Error bounds on the dipole moment μ_z of bromomethane

Bromomethane, H₃CBr, has C–Br in that order along the threefold axis z, and one H in the yz plane. It has C–H = 1.10 Å, C–Br = 1.95 Å and ∠HCBr = 108°. Ĥ is the Coulomb Hamiltonian of 14 electrons (30 more are frozen) in 10 orbitals: 8a₁² 9a₁² 5e⁴ 10a₁² 6e⁴ of Hartree–Fock (RHF) in cc-pVDZ, and the lowest 3 of the 4 virtual combinations closest to the STO-3G space. Its rounded integrals define a finite-basis problem, not the continuum one. Energies are in mEh, with totals counted from E(RHF) = −2612.000 Eh. The Fock levels are 8a₁ −1056 (55% on Br), 9a₁ −894 (41% on Br), 5e −606 (52% on C), 10a₁ −501 (60% on Br), 6e −398 (94% on Br), 11a₁ 284 (57% on C) and 7e 601 (53% on H). Percentages are uncertified weights of orbitals on sets of like atoms and, below, of vectors in excitations i → a of the RHF determinant (only the largest are listed).

ψ is the lowest of 2528 ¹A′ states (in Cs), and A is the dipole moment μ_z, Σqz over all charges q, about the centre of nuclear charge (in D). Operators are projected on these states. Enclose ⟨A⟩ in ψ from the means E, a and standard deviations σ, Δ of Ĥ, A in trial states φ: Ritz vectors in the Hartree–Fock determinant's Krylov spaces. A sharp floor under the second level may be used. Bounds are rounded outwards. Widths are taken from the printed bounds; other table entries, intermediate steps and diagnostics use unrounded values.

As an exception, ratios quoted in the text come from the printed numbers. Bounds on sin θ are rounded up, and the worst-case cos θ down.

The one-electron matrix of A has the rounded eigenvalues −4.7, −2.03 (×2), 0.39, 5.47, 7.16 (×2), 9.15 (×2), 9.51, and the frozen electrons add −42.08. Filling the unrounded ones from either end with 7 pairs gives A₋ = −19.3 ≤ A ≤ A₊ = 53.9. Shell by shell, RHF gives −42.075 (frozen electrons) + 2×2.473 (8a₁) + 2×3.879 (9a₁) + 4×7.514 (5e) + 2×1.318 (10a₁) − 4×1.362 (6e) ≈ −2.13. The determinant's Δ² = 2×4.09² (10a₁ → 11a₁) + 4×0.887² (6e → 7e) + 4×0.804² (5e → 7e) + … ≈ 6.27², and its σ² = 290² is 40% 5e² → 7e², 15% 10a₁² → 11a₁² and 13% 5e 10a₁ → 11a₁ 7e. The second ¹A′ level (92% 6e → 11a₁), rounded down, is β = 284. A verified Cholesky factorization of Ĥ − β plus a rank-one term proves that only ψ lies below it (this step needs the whole matrix, and is not timed below).

Write ψ = φ cos θ + χ sin θ, with χ ⊥ φ. Any admixture of levels above β adds to the spread of φ's energy, so (Temple, Eckart) tan θ ≤ σ/(β − E), which for Krylov 2 is 90.34/(284 + 46.3): at worst, sin θ = 0.2639 and cos θ = 0.9645. If B ⪰ 0 has mean b in φ, Cauchy–Schwarz gives ⟨B⟩ ≥ ⟨ψ|B|φ⟩²/b ≥ (b cos θ − Δ sin θ)²/b for a positive bracket (Weinhold). Here a = −2.10 and Δ = 6.037. For B = A + 19.3 the bracket is 17.20×0.9645 − 6.037×0.2639 = 15.00, so ⟨A⟩ ≥ −19.3 + 15.00²/17.20 ≈ −6.3. For B = 53.9 − A the bracket is 56.00×0.9645 − 6.037×0.2639 = 52.42, so ⟨A⟩ ≤ 53.9 − 52.42²/56.00 ≈ 4.9.

The same steps for each trial state, with the milliseconds taken to find it, give:
φ | dimension | ms | E | σ | a | Δ | sin θ ≤ | lower | upper
RHF | 1 | <0.1 | 0.0 | 290 | −2.13 | 6.27 | 0.715 | −16.0 | 32.4
Krylov 2 | 2 | 9 | −46.3 | 90.3 | −2.10 | 6.04 | 0.264 | −6.3 | 4.9
Krylov 4 | 4 | 17 | −50.8 | 23.1 | −2.01 | 5.85 | 0.0688 | −2.9 | −0.9
Krylov 6 | 6 | 25 | −51.0 | 7.51 | −1.94 | 5.81 | 0.0225 | −2.22 | −1.65
Krylov 8 | 8 | 33 | −51.0 | 3.71 | −1.91 | 5.81 | 0.0111 | −2.04 | −1.76
Krylov 12 | 12 | 50 | −51.0 | 0.541 | −1.878 | 5.82 | 0.00162 | −1.898 | −1.859
Krylov 16 | 16 | 67 | −51.0 | 0.0684 | −1.8773 | 5.82 | 0.000205 | −1.8797 | −1.8749

The RHF value, −2.12503, is first excluded by Krylov 8, and Krylov 16 proves that correlation in this space raises ⟨A⟩ by 0.2453 to 0.2502 D. ⟨A⟩ is negative, as Krylov 4 is the first to prove. The width at Krylov 16 is 1.9% of 0.248, the distance from RHF's −2.125 to the uncertified true −1.877.

Diagonalization (uncertified) gives E₀ = −51.02 and ⟨A⟩ = −1.87728, and locates the slack. For some of the trial states, the table compares the bound on sin θ that an exact E₀ would allow with the true value, and then shows what the error χ is made of and how much it changes ⟨A⟩:
φ | E − E₀ | Eckart's √((E − E₀)/(β − E₀)) | true sin θ | χ | cosine of χ and (A − a)φ | linear term, sin 2θ ⟨χ, Aφ⟩ | ⟨A⟩ − a
Krylov 2 | 4.7 | 0.12 | 0.062 | 77% doubles | 0.30 | 0.22 | 0.22
Krylov 4 | 0.27 | 0.029 | 0.016 | 50% singles | 0.68 | 0.13 | 0.13
Krylov 6 | 0.032 | 0.0098 | 0.0064 | 86% singles | 0.89 | 0.066 | 0.066
Krylov 8 | 0.0065 | 0.0045 | 0.0028 | 83% singles | 0.86 | 0.028 | 0.028
Krylov 12 | 0.00010 | 0.00056 | 0.00028 | 59% singles | 0.33 | 0.0011 | 0.0011

At Krylov 4, the bound on sin θ is 4.3 times the truth: it allows for an error only 335 above E₀, while the root-mean-square excitation is 1430.

With Krylov 16's sin θ ≤ 0.000205, other observables are bounded too:
observable | range | RHF | a | Δ | lower | upper
quadrupole moment Θ_zz, ½Σq(3z² − r²) over all charges q, about the centre of nuclear charge (in ea₀²) | [−46, 25.7] | 2.8821 | 2.7675 | 6.08 | 2.7650 | 2.7701
spatial extent, Σr² over the 14 active electrons, about the centre of nuclear charge (in a₀²) | [95.1, 179.1] | 133.9267 | 134.0148 | 9.98 | 134.0106 | 134.0189

Varying C–Br, with new orbitals, Krylov 16 gives:
C–Br | β − E | σ | sin θ ≤ | range | a | Δ | lower | upper
1.70 Å | 472 | 0.0214 | 4.54×10⁻⁵ | [−18.8, 47.6] | −1.55973 | 5.42 | −1.56023 | −1.55924
1.95 Å | 335 | 0.0684 | 0.000205 | [−19.3, 53.9] | −1.8773 | 5.82 | −1.8797 | −1.8749
2.30 Å | 204 | 0.232 | 0.00114 | [−20.4, 62.5] | −2.479 | 6.31 | −2.494 | −2.465
2.60 Å | 134 | 0.467 | 0.00349 | [−21.6, 69.8] | −2.884 | 6.65 | −2.931 | −2.836
3.10 Å | 70 | 0.717 | 0.0103 | [−24, 82] | −2.91 | 7.05 | −3.06 | −2.75

So ⟨A⟩ falls at each step up to 2.60 Å.